Gap of a frustration-free condensate with 3 modes

N bosons with annihilators a, b, c have the Hamiltonian H/N, where H = B₁†B₁ + B₂†B₂ + B₃†B₃ + B₄†B₄ and
B₁ = a² − 4c²
B₂ = ab − ac
B₃ = ab − 2bc
B₄ = ab − 2c²
Bound the least nonzero level Δ as N → ∞.

All bounds are rounded outwards (lower ones down, upper ones up). The percentage width comes from the printed bounds.

H is a sum of positive terms hᵢⱼ, one for each pair of particles. On monomials in the creation operators it acts by differentiation, and is an integer matrix. Two particles: H = [[2,0,0,0,−8], [0,3,−1,−2,−4], [0,−1,1,0,0], [0,−2,0,4,0], [−8,−2,0,0,40]] on a²,ab,ac,bc,c²; and H = 0 on any other pair. So a pair term has norm at most 41.815.

Upper bounds. A condensate φ on which every B vanishes has zero energy. Move one boson to an eigenvector of the weighted sum of ∇B∇Bᵀ/|φ|². That state is an eigenstate of H/N up to an error of order 1/√N, so each nonzero eigenvalue x is at least Δ. For example, by amplitudes a:b:c,
0:1:0 has [[3,0,−2], [0,0,0], [−2,0,4]], x(x² − 7x + 8) = 0, so Δ ≤ (7 − √17)/2 ≤ 1.439.
2:1:1 has [[9,1,−19], [1,4,−6], [−19,−6,44]]/3, x(3x² − 57x + 70) = 0, so Δ ≤ (57 − √2409)/6 ≤ 1.3198.

Lower bounds. H² sums products of pair terms that coincide (≥ 0), share one particle (T) or are disjoint (R ≥ 0). If T + tR ≥ κH for n particles and some fixed t, averaging over the n-subsets of N particles gives T + tR(n − 3)/(N − 3) ≥ κH(N − 2)/(n − 2). For large N the left side is at most H², so Δ ≥ κ/(n − 2). For n = 3, κ is the least generalized eigenvalue away from the zero mode. On the class of connected states on which H acts:
a³,a²b,a²c,ab²,abc,ac²,b²c,bc²,c³: H = [[6,0,0,0,0,−8,0,0,0], [0,8,−2,0,−2,−4,0,−8,0], [0,−2,4,0,0,0,0,0,−24], [0,0,0,6,−1,0,−4,−4,0], [0,−4,0,−2,8,−2,0,−4,−12], [−24,−4,0,0,−1,42,0,0,0], [0,0,0,−4,0,0,8,0,0], [0,−8,0,−4,−2,0,0,48,0], [0,0,−8,0,−2,0,0,0,120]], T = [[24,0,0,0,8,−48,0,0,0], [0,44,−16,4,2,−24,0,−104,72], [0,−16,140,0,34,4,0,16,−1968], [0,4,0,26,−2,2,−28,−40,12], [48,4,68,−4,64,−84,4,−160,−1020], [−144,−24,4,2,−42,298,0,32,0], [0,0,0,−28,2,0,40,8,0], [0,−104,16,−40,−80,32,8,680,0], [0,24,−656,4,−170,0,0,0,9600]], κ = −0.6523
That proves nothing.

Lower bounds on Δ as n grows. Knabe's version uses only the n-particle gap ε and the pair term's norm, and the other columns are κ/(n − 2):
n | largest matrix | gap ε of H ≥ | Knabe (ε − 41.815)/(n − 2) | t = 0 | t = 1 | t = 100 | seconds
3 | 9 | 1.631 | none | fails (≈ −0.65) | fails (≈ −0.65) | fails (≈ −0.65) | 0.01
4 | 14 | 2.954 | none | fails (≈ −0.18) | 0.0731 | 1.04 | 0.02
5 | 20 | 4.015 | none | 0.105 | 0.459 | 1.224 | 0.02
7 | 35 | 6.455 | none | 0.375 | 0.794 | 1.307 | 0.03
10 | 65 | 10.81 | none | 0.465 | 1.01 | 1.3152 | 0.04
15 | 135 | 17.71 | none | 0.504 | 1.14 | 1.3172 | 0.08
25 | 350 | 30.97 | none | 0.526 | 1.226 | 1.3183 | 0.6

So 1.3183 ≤ Δ ≤ 1.3198, a width of 0.11% of the upper bound. A worst state (uncertified) at n = 25, t = 100 has mean composition 65:19:16%, against 67:17:17% (100% in all before rounding) for the best condensate above.